Stacking of close-packed layers, with J₁, J₂, J₄ and K

An infinite stack of close-packed layers has each layer in position A, B or C, unlike the one below. Let σᵢ = +1 if the step to layer i is A→B, B→C or C→A, and −1 otherwise. The energy is the sum over i of w = −J₁σᵢ₋₁σᵢ − J₂σᵢ₋₂σᵢ − J₄σᵢ₋₄σᵢ − Kσᵢ₋₅σᵢ₋₃σᵢ₋₂σᵢ. Bound the least energy per layer, E₀, over all sequences, for (J₁, J₂, J₄, K) = (2, −4, −1, −1), (−1, 3, −6, −7) and (6, −4, −2, −5).

Call a layer h if its two neighbours have the same position, and c otherwise. Then σ changes sign exactly at the h layers, so the letters fix every term. A sequence is a walk v → v′ on 16 states, the last four symbols, and w(x) is the cost of appending x. For any function u, u(v′) − u(v) telescopes, so E₀ ≥ min [w + u(v′) − u(v)] over all steps. Any cycle's mean cost is an upper bound, and the best u reaches the minimum mean cycle.

For (2, −4, −1, −1), no step is cheaper than appending c to ccch, so E₀ ≥ −2 − 4 − 1 − 1 = −8. Howard's policy iteration chooses one step p from each state, at first the cheapest. It keeps the best cycle, reroutes the states that miss it, and solves u(v) = w − (cycle mean) + u(v′) along p. The next round takes the steps of least w + u(v′). The table gives each round's p, after rerouting, and its u.

v | w(c) | w(h) | p₁ | u₁
cccc | 4 | −4 | h | −4/3
ccch | −8 | 8 | c | 0
cchc | 2 | −2 | h | 16/3
cchh | −6 | 6 | c | 0
chcc | 0 | 0 | c | 10/3
chch | −4 | 4 | c | 14/3
chhc | 2 | −2 | h | 10/3
chhh | −6 | 6 | c | −2
hccc | 2 | −2 | h | 2/3
hcch | −6 | 6 | c | 2
hchc | 0 | 0 | c | 6
hchh | −4 | 4 | c | 2
hhcc | 2 | −2 | h | 8/3
hhch | −6 | 6 | c | 8/3
hhhc | 4 | −4 | h | 4/3
hhhh | −8 | 8 | c | −4

Round 1: repeating (chccch) = 18R gives E₀ ≤ −8/3. Take u = u₁. Then no excess Δ = w + u(v′) − u(v) + 8/3 is negative:

v | u | Δ(c) | Δ(h)
cccc | −4/3 | 20/3 | 0
ccch | 0 | 0 | 32/3
cchc | 16/3 | 8/3 | 0
cchh | 0 | 0 | 20/3
chcc | 10/3 | 0 | 4/3
chch | 14/3 | 0 | 4
chhc | 10/3 | 4 | 0
chhh | −2 | 0 | 20/3
hccc | 2/3 | 8/3 | 0
hcch | 2 | 0 | 20/3
hchc | 6 | 0 | 4/3
hchh | 2 | 0 | 8/3
hhcc | 8/3 | 8/3 | 0
hhch | 8/3 | 0 | 8
hhhc | 4/3 | 8 | 0
hhhh | −4 | 0 | 32/3

Δ vanishes along chch → hchc → chcc → hccc → ccch → cchc → chch, which repeats (ccchch), the polytype 18R with layers ABCABACABCACBCABCB, so E₀ = (J₂ + J₄ + K − J₁)/3 = −8/3. No other cycle ties. A cheapest fault, …(ccchch) ch (ccchch)…, pays 4/3 on hchc → chch. Now vary J₂ alone. As E₀ is concave, certificates at the crossings and limits (not shown) prove the whole table.

a ground state | E₀ | range
(ch) = 4H | 2 + J₂ | J₂ ≤ −5
(ccchch) = 18R | (J₂ − 4)/3 | −5 ≤ J₂ ≤ −2
(cccch) = 10H | (−12 − J₂)/5 | −2 ≤ J₂ ≤ 3
(c) = 3C | −J₂ | J₂ ≥ 3

For (−1, 3, −6, −7), no step is cheaper than appending h to chch, so E₀ ≥ −1 − 3 − 6 − 7 = −17.

v | w(c) | w(h) | p₁ | u₁ | p₂ | u₂
cccc | 11 | −11 | h | −8 | h | −8
ccch | −9 | 9 | c | −6 | c | −6
cchc | −1 | 1 | h | −6 | h | −6
cchh | 3 | −3 | h | 6 | h | 6
chcc | −15 | 15 | c | −8 | c | −8
chch | 17 | −17 | h | −16 | h | −16
chhc | −3 | 3 | c | 12 | h | 10
chhh | 5 | −5 | h | 0 | h | 0
hccc | −3 | 3 | c | −2 | c | −2
hcch | 5 | −5 | h | 10 | c | 8
hchc | −15 | 15 | c | −14 | c | −14
hchh | 17 | −17 | h | −8 | h | −8
hhcc | −1 | 1 | c | 6 | c | 6
hhch | 3 | −3 | h | −2 | h | −2
hhhc | 11 | −11 | h | −4 | h | −4
hhhh | −9 | 9 | c | −4 | c | −4

Gaps are relative to the full range of the energy per layer, from the minimum to the maximum mean cycle, 25.
Round 1: repeating (hchhh) = 15R gives E₀ ≤ −9. A worst step, chhc → hhch, gives E₀ ≥ 3 − 2 − 12 = −11, a gap of 8.0%.
Round 2: repeating (hchhh) = 15R gives E₀ ≤ −9. Take u = u₂. Then no excess Δ = w + u(v′) − u(v) + 9 is negative:

v | u | Δ(c) | Δ(h)
cccc | −8 | 20 | 0
ccch | −6 | 0 | 30
cchc | −6 | 6 | 0
cchh | 6 | 16 | 0
chcc | −8 | 0 | 40
chch | −16 | 28 | 0
chhc | 10 | 2 | 0
chhh | 0 | 10 | 0
hccc | −2 | 0 | 8
hcch | 8 | 0 | 2
hchc | −14 | 0 | 22
hchh | −8 | 44 | 0
hhcc | 6 | 0 | 12
hhch | −2 | 0 | 0
hhhc | −4 | 30 | 0
hhhh | −4 | 0 | 18

Δ vanishes along hhhh → hhhc → hhch → hchh → chhh → hhhh, which repeats (chhhh), the polytype 15R with layers ABCBCBCACACABAB, so E₀ = (3J₁ − J₂ + 3J₄ + 3K)/5 = −9. Other cycles, such as (cccchchhhhch) = 36R, have no excess either. In all, 13 steps on 12 states lie on such cycles. The largest eigenvalue of their adjacency matrix is the root 1.0908 of x¹² − x⁷ − 1, whose logarithm, 0.087, is the residual entropy per layer. Now vary J₂ alone.

a ground state | E₀ | range
(ch) = 4H | 13 + J₂ | J₂ ≤ −53/2
(chchhh) = 6H | (J₂ − 14)/3 | −53/2 ≤ J₂ ≤ −47/2
(ccchchhhch) = 20H | (J₂ − 39)/5 | −47/2 ≤ J₂ ≤ −41/6
(ccchchhhhch) = 33R | (J₂ − 94)/11 | −41/6 ≤ J₂ ≤ −5
(cccchchhhhch) = 36R | −9 | −5 ≤ J₂ ≤ 3
(chhhh) = 15R | (−42 − J₂)/5 | 3 ≤ J₂ ≤ 51/2
(h) = 2H | 12 − J₂ | J₂ ≥ 51/2

For (6, −4, −2, −5), no step is cheaper than appending c to ccch, so E₀ ≥ −6 − 4 − 2 − 5 = −17.

v | w(c) | w(h) | p₁ | u₁ | p₂ | u₂
cccc | 5 | −5 | h | 0 | h | 0
ccch | −17 | 17 | c | −2 | c | −2
cchc | 1 | −1 | h | 8 | h | 8
cchh | −13 | 13 | c | 10 | c | −2
chcc | −9 | 9 | c | 0 | c | 0
chch | −3 | 3 | c | 2 | c | 2
chhc | −5 | 5 | c | 16 | h | 4
chhh | −7 | 7 | c | −6 | c | −6
hccc | −5 | 5 | c | 2 | c | 2
hcch | −7 | 7 | c | 8 | c | 8
hchc | −9 | 9 | c | −2 | c | −2
hchh | −3 | 3 | c | 20 | h | 4
hhcc | 1 | −1 | h | 14 | c | 10
hhch | −13 | 13 | c | −8 | c | −8
hhhc | 5 | −5 | h | −6 | h | −6
hhhh | −17 | 17 | c | −16 | c | −16

Gaps are relative to the full range, 24.
Round 1: repeating (hchcccc) = 7H gives E₀ ≤ −7. The worst step, hchh → chhh, gives E₀ ≥ 3 − 6 − 20 = −23, a gap of 67%.
Round 2: repeating (hchcccc) = 7H gives E₀ ≤ −7. Take u = u₂. Then no excess Δ = w + u(v′) − u(v) + 7 is negative:

v | u | Δ(c) | Δ(h)
cccc | 0 | 12 | 0
ccch | −2 | 0 | 24
cchc | 8 | 0 | 0
cchh | −2 | 0 | 16
chcc | 0 | 0 | 24
chch | 2 | 0 | 12
chhc | 4 | 8 | 0
chhh | −6 | 0 | 4
hccc | 2 | 0 | 8
hcch | 8 | 0 | 4
hchc | −2 | 0 | 20
hchh | 4 | 4 | 0
hhcc | 10 | 0 | 4
hhch | −8 | 0 | 32
hhhc | −6 | 28 | 0
hhhh | −16 | 0 | 24

Δ vanishes along ccch → cchc → chcc → hccc → cccc → ccch, which repeats (cccch), the polytype 10H with layers ABCABCBACB, so E₀ = (3J₄ + 3K − 3J₁ − J₂)/5 = −7. Other cycles, such as (cccchch) = 7H, have no excess either. In all, 8 steps on 7 states lie on such cycles. The largest eigenvalue of their adjacency matrix is the root 1.1237 of x⁵ + x⁴ − x² − x − 1, whose logarithm, 0.117, is the residual entropy per layer. Now vary J₂ alone.

a ground state | E₀ | range
(ch) = 4H | 7 + J₂ | J₂ ≤ −17
(ccchch) = 18R | (J₂ − 13)/3 | −17 ≤ J₂ ≤ −11
(cccchch) = 7H | (J₂ − 45)/7 | −11 ≤ J₂ ≤ −4
(cccch) = 10H | (−39 − J₂)/5 | −4 ≤ J₂ ≤ 11
(c) = 3C | 1 − J₂ | J₂ ≥ 11